The first gap of a non-separable two-dimensional optical lattice, without searching the zone

An atom in the infinite continuum has H = −(∂x² + 1.5∂y²) + V, of period 2π in each coordinate, with

V = −C₁ − C₂ + 0.2 C₃ + 0.3 C₄
C₁ = cos x
C₂ = cos y
C₃ = cos x cos y
C₄ = cos x cos 3y

All quantities are dimensionless, and Eₙ(k) is the nth Bloch level. Bound Δ = min E₂(k) − max E₁(k).

Bounds are rounded outwards (lower ones down, upper ones up). Percentages and bounds on Δ come from the printed numbers.

First compare with separable potentials. For factors in [−1, 1], a product falls short of 1 by at most the sum of their shortfalls, and is at most the mean of their squares. Both bounds are exact at the origin:

−1 + cos x + cos y ≤ C₃ ≤ 1/2 + (1/4) cos 2x + (1/4) cos 2y
−1 + cos x + cos 3y ≤ C₄ ≤ 1/2 + (1/4) cos 2x + (1/4) cos 6y
V ≥ V₋ = −0.5 − 0.5 cos x − 0.8 cos y + 0.3 cos 3y
V ≤ V₊ = 0.25 − cos x + 0.125 cos 2x − cos y + 0.05 cos 2y + 0.075 cos 6y

Their bands are sums of one-dimensional bands, whose edges are periodic or antiperiodic levels. Leaving out the constants:

axis | V₋: band 1 starts above | V₋: band 2 starts above | V₊: band 1 ends below
x | −0.114 | 0.464 | −0.324
y | −0.194 | 0.705 | −0.188

So E₁ ≤ 0.25 − 0.324 − 0.188 = −0.262 and, exciting along x, E₂ ≥ −0.5 + 0.464 − 0.194 = −0.23. That proves Δ ≥ 0.032.

Next put walls at x, y = ±π. Every Bloch state is allowed by free (Neumann) walls, and every state within hard (Dirichlet) walls obeys any Bloch condition. So at all k, E₂ is at least the second free level N₂, and E₁ at most the first hard level D₁. The box's states separate by parity. Term by term V ≥ −(1×1 + 1×1 + 0.2×1 + 0.3×1) = −2.5, and subdividing the cell proves V ≥ v = −1.78.

The factor cosⁿ(x/2) vanishes on the walls, and has ⟨−∂x²⟩ = n²/(8n − 4) and ⟨cos hx⟩ = n!²/[(n − h)!(n + h)!]. The product with n = 2 and 2 has kinetic energy 1/3 + 1/2, and ⟨C₁⟩ = 2/3, ⟨C₂⟩ = 2/3, ⟨C₃⟩ = 4/9 and ⟨C₄⟩ = 0. So D₁ ≤ −0.411, which with the bound from V₋ gives Δ ≥ 0.181.

N₂ is the least of the second all-even free level and the other parities' lowest ones. To see how one is bounded, take the lowest that is odd only in x.

function | kinetic energy t | mean square
f₁ = sin(x/2) | 0.25 | 1/2
f₂ = sin(x/2) cos y | 1.75 | 1/4
f₃ = sin(3x/2) | 2.25 | 1/2
f₄ = sin(3x/2) cos y | 3.75 | 1/4
f₅ = sin(x/2) cos 2y | 6.25 | 1/4
f₆ = sin(3x/2) cos 2y | 8.25 | 1/4
f₇ = sin(x/2) cos 3y | 13.75 | 1/4
f₈ = sin(3x/2) cos 3y | 15.75 | 1/4
f₉ = sin(x/2) cos 4y | 24.25 | 1/4
f₁₀ = sin(3x/2) cos 4y | 26.25 | 1/4

C₁f₁ = −(1/2) f₁ + (1/2) f₃
C₂f₁ = f₂
C₃f₁ = −(1/2) f₂ + (1/2) f₄
C₄f₁ = −(1/2) f₇ + (1/2) f₈
Vf₁ = 0.5 f₁ − 1.1 f₂ − 0.5 f₃ + 0.1 f₄ − 0.15 f₇ + 0.15 f₈
C₁f₂ = −(1/2) f₂ + (1/2) f₄
C₂f₂ = (1/2) f₁ + (1/2) f₅
C₃f₂ = −(1/4) f₁ + (1/4) f₃ − (1/4) f₅ + (1/4) f₆
C₄f₂ = −(1/4) f₅ + (1/4) f₆ − (1/4) f₉ + (1/4) f₁₀
Vf₂ = −0.55 f₁ + 0.5 f₂ + 0.05 f₃ − 0.5 f₄ − 0.625 f₅ + 0.125 f₆ − 0.075 f₉ + 0.075 f₁₀

Orthogonal to f₁ and f₂, H ≥ t + v ≥ 2.25 − 1.78 = 0.47. So E = −0.01 is a lower bound if the Schur complement of H − E on f₁ and f₂ is nonnegative. Each other function lowers that by at most the product of its couplings over t + v − E, which leaves 1/2 × [[a, b], [b, c]], with
a = 0.76 − 0.25/0.48 − 0.005/1.98 − 0.01125/11.98 − 0.01125/13.98 ≥ 0.234
c = 1.13 − 0.0025/0.48 − 0.125/1.98 − 0.1953125/4.48 − 0.0078125/6.48 − 0.0028125/22.48 − 0.0028125/24.48 ≥ 1.016
|b| = |−0.55 + 0.025/0.48 + 0.025/1.98| ≤ 0.486
As a > 0 and ac ≥ b², this level is at least −0.01. That is above the −0.23 from V₋.

In large bases of sines and cosines, Ritz's method and a Schur complement, with V ≥ −1.78 on the omitted functions, give:

walls | first function | its energy | lowest level | second level
free | 1 | 0 | [−0.608, −0.607] | [0.949, 0.950]
free | sin(y/2) | 0.875 | [0.354, 0.355] | –
free | sin(x/2) | 0.75 | [0.28623, 0.28624] | –
free | sin(x/2) sin(y/2) | 1.675 | [1.381, 1.382] | –
hard | cos(x/2) cos(y/2) | −0.325 | [−0.46016, −0.46015] | –

So N₂ ≥ 0.28623, from the sin(x/2) level, D₁ ≤ −0.46015, and Δ ≥ 0.74638. Conversely, E₂ ≤ 0.28624 at k = (1/2, 0) and E₁ ≥ −0.46016 at (1/2, 1/2), so Δ ≤ 0.74640. Reflected in the walls, a box's states are Bloch states, and here the walls lose nothing within the precision. Smaller bases, with at least one function for each level, fall short of that upper bound on Δ as follows.

kinetic energy up to | free functions | N₂ ≥ | D₁ ≤ | Δ ≥ | relative shortfall | time
1 | 5 | −0.80 | −0.32 | −0.48 | 164% | 9 ms
2.5 | 10 | 0.24 | −0.32 | 0.56 | 25% | 21 ms
5 | 17 | 0.2811 | −0.4567 | 0.7378 | 1.2% | 10 ms
10 | 33 | 0.2860 | −0.4589 | 0.7449 | 0.20% | 13 ms
20 | 60 | 0.28622 | −0.45983 | 0.74605 | 0.047% | 12 ms
40 | 117 | 0.28623 | −0.46015 | 0.74638 | 0.0027% | 16 ms

Moving one pair of walls to 0 and 2π gives N₂ ≥ −0.571 and D₁ ≤ 0.372 for x; N₂ ≥ −0.5 and D₁ ≤ 0.382 for y. Each of these fails to separate the bands.